Bounds on ground-state correlations in the Kondo–Hubbard model on the triangular tube at n = 8/9

Spin-½ electrons move on an infinite one-dimensional lattice with sites A, B and C in each cell. Each site i also has a localized spin ½, labelled i′. Each cell's bonds, with the far end's cell offset in brackets, are of two types:
  α (legs): A–A(1), B–B(1), C–C(1), with t = 1
  β (rungs): A–B, A–C, B–C, with t = 2
Each site has four bonds.

  H = −Σ_bonds t T_ij + Σ_sites [U d_i + J_K S_i·S_i′],

with T_ij = Σ_σ (c†_iσ c_jσ + h.c.), n_i = n_i↑ + n_i↓, d_i = n_i↑ n_i↓ and S_i the spin at i. Here U = 12 and J_K = −2. There are n = 8/9 electrons per site, or 8/3 per cell, and e is the ground-state energy per site. What can be proved about ⟨S(A0)·S(A0′)⟩ and ⟨d(A0)⟩ and about other local means, in any ground state averaged over the translations and point symmetries of H? Sites are named by position, so B1 is site B of cell 1.

Bounds and proved ranges are rounded outwards (lower ends down, upper ends up), and a tiny safety margin can shift even round values. Percentages and ratios come from the printed numbers.

Averaging also over spin rotations changes none of the means bounded here. The state's expectation values (moments) have the given density, and obey four more kinds of constraint. Minimizing and maximizing a mean over all symmetric moments that do so is a semidefinite program, whose dual certifies the range.

Positivity: ⟨O†O⟩ ≥ 0 for every O on one bond, and for all linear combinations of the following. Operators are taken from windows: those of radius 0 to 2, counted in bonds, around the site A0 hold 1, 5 and 11 sites. The largest supplies c_i; {b_i, S_i′ c_i}. That of radius 1 supplies S_i; {n_i, n_i², S_i S_i′}; c_i c_i; c†_i c_j; c_i c_j; ñ_i c_j; S_i c_j; c†_i c_j c_j; S_i S_j; S_i c_l. Here a pair i, j is a bond; l is two bonds from i; ñ_i = n_i − 1; b_iσ = (2n_i,−σ − 1)c_iσ. Adjoints and all spin components are included, and an index may be primed. These involve 815 moments and give e ≥ −1.780.

Energy: a ground state lies below every trial state. Uncorrelated sites, filled at random so as to minimize just the on-site terms, have energy −4/9. A Fermi sea among frozen local spins in a tripled cell (hardly any net spin, densities that differ by up to 0.14 on equivalent sites) gives e ≤ −1.369. Matrix-product states of bond dimension 16, 40 and 100 give e ≤ −1.506, −1.550 and −1.562, the last with Sᶻ = 1/6 per cell. So the moments' energy is held below −1.562.

Stationarity: ⟨[H, O]⟩ = 0 for every number-conserving O. A search among O of low degree gave 22 independent equations with no new moments, raising the bound to −1.775.

Stability: the state is a ground state of H − μN for some chemical potential μ, so ⟨O†[H − μN, O]⟩ ≥ 0. This is imposed for linear combinations of one-site operators from the window of radius 1. Since μ is unknown, they have to conserve N. For Hermitian O it is the sum rule ⟨[O, [H, O]]⟩ ≥ 0, and with X_ij = Σ_σ (c†_iσ c_jσ + h.c.) n_i,−σ:
  O = n(A0) gives 4⟨T(A0,B0)⟩ + 2⟨T(A0,A1)⟩ ≥ 0;
  O = d(A0) gives 4⟨X(A0,B0)⟩ + 2⟨X(A0,A1)⟩ ≥ 0;
  O = Sᶻ(A0) gives (4/3)⟨S(A0)·S(A0′)⟩ + ⟨T(A0,B0)⟩ + 0.5⟨T(A0,A1)⟩ ≥ 0.

The table has the proved ranges as constraints are added, and then as some are weakened again.
constraints | ⟨S(A0)·S(A0′)⟩ | ⟨d(A0)⟩ | seconds
single bonds and energy | −0.481 to 0.222 | 0.001 to 0.294 | 0.1
positivity and energy | 0.036 to 0.216 | 0.007 to 0.089 | 7
+ stationarity | 0.037 to 0.207 | 0.020 to 0.073 | 8
+ stability | 0.106 to 0.207 | 0.020 to 0.073 | 7
all four, with the mean-field ceiling −1.369 | 0.094 to 0.213 | 0.012 to 0.097 | 6
no energy ceiling | −0.001 to 0.223 | 0.000 to 0.445 | 6
no energy ceiling and no stability | −0.626 to 0.223 | 0.000 to 0.445 | 6
For ⟨S(A0)·S(A0′)⟩, stationarity narrows the range by 5.6%, and stability then narrows it by 41%. With no ceiling it is 2.2 times as wide, and there stability cuts 74% of the range. For ⟨d(A0)⟩, stationarity narrows the range by 35%. With no ceiling it is 8.4 times as wide.

With all constraints, and P_ij = c†_i↑ c†_i↓ c_j↓ c_j↑ + h.c., the proved ranges are these, beside uncertified values.
mean | bonds apart | proved range | best trial state | mean field
⟨d(A0)⟩ | 0 | 0.020 to 0.073 | 0.038 | 0.041
⟨T(A0,A1)⟩ | 1 | 0.151 to 0.647 | 0.235 | 0.279
⟨T(A0,B0)⟩ | 1 | 0.459 to 0.851 | 0.711 | 0.591
⟨T(B0,A1)⟩ | 2 | −0.288 to 0.030 | −0.078 | −0.060
⟨T(A0,A2)⟩ | 2 | −0.495 to 0.569 | 0.013 | 0.017
⟨S(A0)·S(A0′)⟩ | 0 | 0.106 to 0.207 | 0.180 | 0.198
⟨S(A0)·S(B0)⟩ | 1 | −0.249 to 0.001 | −0.205 | −0.111
⟨S(A0′)·S(B0′)⟩ | 1 | −0.251 to 0.248 | −0.229 | −0.125
⟨S(A0)·S(A1)⟩ | 1 | −0.313 to 0.170 | −0.002 | −0.056
⟨S(A0′)·S(A1′)⟩ | 1 | −0.486 to 0.250 | 0.047 | −0.063
⟨S(A0′)·S(A2′)⟩ | 2 | −0.724 to 0.250 | −0.001 | −0.063
⟨S(B0)·S(A1)⟩ | 2 | −0.232 to 0.148 | −0.003 | 0.026
⟨S(A0)·S(A2)⟩ | 2 | −0.480 to 0.199 | −0.003 | −0.050
⟨n(A0) n(B0)⟩ | 1 | 0.696 to 0.807 | 0.743 | 0.743
⟨n(A0) n(A1)⟩ | 1 | 0.681 to 0.874 | 0.777 | 0.774
⟨P(A0,B0)⟩ | 1 | 0.010 to 0.080 | 0.040 | 0.042

The sign of the spin correlation is ferromagnetic for ⟨S(A0)·S(A0′)⟩, and left open for ⟨S(A0)·S(B0)⟩, ⟨S(A0′)·S(B0′)⟩, ⟨S(A0)·S(A1)⟩, ⟨S(A0′)·S(A1′)⟩, ⟨S(A0′)·S(A2′)⟩, ⟨S(B0)·S(A1)⟩ and ⟨S(A0)·S(A2)⟩. The ranges exclude none of the mean-field values. The energy itself is known to 19% of the 1.118 gained over the uncorrelated sites: −1.775 ≤ e ≤ −1.562.